How much charge puts NH⁷⁺'s 4fφ level at −2?

An electron in ℝ³ has H = −½Δ − λ(7/r_A + 1/r_B) in atomic units, with A and B fixed 0.5 apart. 4fφ is the lowest level with axial angular momentum 3. We enclose the coupling λ at which its energy is −2.

Bounds are rounded outwards (lower ones down, upper ones up), and the denominator ⟨P·WP⟩ is rounded down. Gaps come from the printed bounds.

Put ξ = (r_A+r_B)/0.5, η = (r_B−r_A)/0.5 and ψ = (x+iy)³e^(−0.5ξ)P(ξ,η), with AB along z. Times 2r_Ar_B, the equation becomes LP = λWP, with W = 4ξ + 3η ≥ 1 and
LP = −(ξ²−1)(P_ξξ − P_ξ) − 8ξ(P_ξ − 0.5P) − (1−η²)(P_ηη − 0.25P) + 8ηP_η.
L is symmetric for the weight [(ξ²−1)(1−η²)]³e^(−ξ), under which ξ and η are independent, with ⟨ξ⟩ = 266/37, ⟨η²⟩ = 1/9, ⟨η⁴⟩ = 1/33, ⟨η⁶⟩ = 5/429 and ⟨η⁸⟩ = 7/1287.

λ is the lowest eigenvalue of this problem, and Temple's bound needs a floor ρ under the second. The values of 1/λ are the eigenvalues of the attraction relative to −½Δ + 2. For one charge Z they are (1/2)Z times 1/4 (once), 1/5, 1/6, …, from hydrogen's levels at m = 3. By Weyl's inequality, the sum's second is at most A's second plus B's first. So 1/λ₂ ≤ (7/2)(1/5) + (1/2)(1/4), and ρ = 40/33 will do. Adding the two top ones already gives λ ≥ 1.

L acts as
L(1) = 0.25 + 4ξ − 0.25η²,
L(η) = 8.25η + 4ξη − 0.25η³,
L(η²) = −2 + 18.25η² + 4ξη² − 0.25η⁴,
so P = 13 + 5η + η² has LP = 1.25 + 52ξ + 41.25η + 20ξη + 15η² + 4ξη² − 1.25η³ − 0.25η⁴ and WP = 52ξ + 39η + 20ξη + 15η² + 4ξη² + 3η³.
Then ⟨P·LP⟩/⟨P·WP⟩ ≈ 5084.854/5067.960, the mean, is between 1.00333 and 1.00334, so λ ≤ 1.00334. The residual f = LP − WP is
1.25 + 2.25η − 4.25η³ − 0.25η⁴.
Averaged over η, f² is about 1.74, and its exact coefficients give ⟨f²⟩ ≤ 1.74. The variance is at most ⟨f²/W⟩/⟨P·WP⟩, and W ≥ 1 puts that under 1.74/(1×5067.960) ≤ 0.000344. Temple's bound, mean − variance/(ρ − mean), is λ ≥ 1.00333 − 0.000344/(40/33 − 1.00334) ≥ 1.0016.

Goerisch's device recovers what W ≥ 1 wastes: for any polynomial w, ⟨f²/W⟩ ≤ 2⟨fw⟩ − ⟨Ww²⟩ + ⟨(f−Ww)²⟩/1. From 1.74 at w = 0, the best w of degrees (0,1) in ξ and η gives 0.309 (λ ≥ 1.00303), (1,2) gives 0.162 (λ ≥ 1.00317), (1,4) gives 0.106 (λ ≥ 1.00322), (2,6) gives 0.0778 (λ ≥ 1.00325) and (4,8) gives 0.0690 (λ ≥ 1.00326).

At w = 0, dropping any term but the 13 from 13 + 5η + η² leaves [0.82, 1.01] without 5η and [0.9958, 1.0035] without η².

Lehmann's method maximizes Temple's bound over all P of given degrees in ξ and η, still with ρ = 40/33. The small w has the same degrees as P, and the large w, which the gap refers to, one more in ξ and two more in η. Each row raises whichever degree turns out to help more.
degrees | λ ≥ (small w) | λ ≥ (large w) | λ ≤ | gap/λ | time
(0,0) | 0.834 | 0.996 | 1.008 | 1.2% | 1 ms
(0,1) | 0.99881 | 1.00302 | 1.00340 | 0.038% | 2 ms
(0,2) | 1.003102 | 1.003287 | 1.003333 | 0.0046% | 3 ms
(1,2) | 1.003261 | 1.003314 | 1.003328 | 0.0014% | 7 ms
(2,2) | 1.0032860 | 1.0033218 | 1.0033274 | 0.00056% | 20 ms
(3,2) | 1.0032920 | 1.0033238 | 1.0033273 | 0.00035% | 30 ms
(3,3) | 1.0033238 | 1.0033257 | 1.0033269 | 0.00012% | 40 ms
(4,3) | 1.00332562 | 1.00332639 | 1.00332684 | 4.5×10⁻⁵% | 70 ms
(5,3) | 1.00332622 | 1.00332664 | 1.00332684 | 2.0×10⁻⁵% | 0.1 s

By scaling, charges 7 and 1 at the distance 0.5λ have the energy (−2)/λ². By the virial theorem, distance times energy falls as they part, so NH⁷⁺ at 0.5 has 4fφ above (−2)/1.003326 ≥ −1.994.